Three strictly correlated electrons in a harmonic wire

On a continuous line, ρ is the density of oscillator levels of unit length, occupied by 1 in n = 0 and 2 in n = 1. Pairs at distance d repel with w = 1/(d + 1). V is the least mean repulsion of any plan, a joint distribution of the three positions with density ρ.

Bounds on the repulsion are rounded outwards (lower ones down, upper ones up), but the terms of a sum to the nearest. Gaps come from the printed numbers.

Let N(x) be the mean number to the left of x. For falling, convex w, Seidl's plan is optimal (Colombo, De Pascale and Di Marino): draw t uniformly from (0, 1), and put the electrons where N(x) = t, t + 1 and t + 2. It keeps the count in every interval as steady as whole numbers allow. Here the electrons' territories meet at x = −0.67 and 0.67.

To bound its energy, cut t into K equal slices. Since w is convex, a pair's mean repulsion in a slice is at least w at its mean distance (Jensen), and at most the chord of w there, drawn across all distances that the positions' ranges allow (w at the least, if they are unbounded). For K = 5, with the chords from unrounded positions:
t | ranges of the positions | mean positions | repulsion ≥ | ≤
0 to 0.2 | −∞ to −1.55, −0.67 to −0.45, 0.67 to 0.86 | −1.858, −0.563, 0.764 | 0.4357 + 0.2761 + 0.4297 ≥ 1.141 | 1.275
0.2 to 0.4 | −1.55 to −1.26, −0.45 to −0.17, 0.86 to 1.05 | −1.40, −0.32, 0.95 | 0.4808 + 0.2985 + 0.4405 ≥ 1.219 | 1.236
0.4 to 0.6 | −1.26 to −1.05, −0.17 to 0.17, 1.05 to 1.26 | −1.153, 0.000, 1.153 | 0.4645 + 0.3025 + 0.4645 ≥ 1.231 | 1.249
0.6 to 0.8 | −1.05 to −0.86, 0.17 to 0.45, 1.26 to 1.55 | −0.95, 0.32, 1.40 | 0.4405 + 0.2985 + 0.4808 ≥ 1.219 | 1.236
0.8 to 1 | −0.86 to −0.67, 0.45 to 0.67, 1.55 to ∞ | −0.764, 0.563, 1.858 | 0.4297 + 0.2761 + 0.4357 ≥ 1.141 | 1.275

Averaging over the slices, with the last upper bound standing for V in gap/V:
K | V ≥ | V ≤ | gap/V | time
1 | 1.18 | 2.43 | 105% | <0.01 s
2 | 1.18 | 1.50 | 27% | <0.01 s
5 | 1.1902 | 1.2542 | 5.4% | 0.02 s
20 | 1.1921 | 1.1996 | 0.63% | 0.06 s
100 | 1.19243 | 1.19327 | 0.070% | 0.3 s
500 | 1.192467 | 1.192583 | 0.0097% | 2 s

The dual certificate is the Kantorovich potential u, whose slope at x is the leftward force from the other electrons when one is at x. With u(−∞) = 0, uncertified and from unrounded positions:
x | ρ | N(x) | the others | u′ | u
−2 | 0.18 | 0.048 | −0.6, 0.7 | 0.25 | 0.70
−1.5 | 0.59 | 0.229 | −0.4, 0.9 | 0.32 | 0.84
−1 | 1.0 | 0.651 | 0.3, 1.3 | 0.29 | 1.00
−0.5 | 0.88 | 1.159 | −1.6, 0.8 | −0.03 | 1.09
0 | 0.56 | 1.500 | −1.2, 1.2 | 0.00 | 1.07
0.5 | 0.88 | 1.841 | −0.8, 1.6 | 0.03 | 1.09
1 | 1.0 | 2.349 | −1.3, −0.3 | −0.29 | 1.00
1.5 | 0.59 | 2.771 | −0.9, 0.4 | −0.32 | 0.84
2 | 0.18 | 2.952 | −0.7, 0.6 | −0.25 | 0.70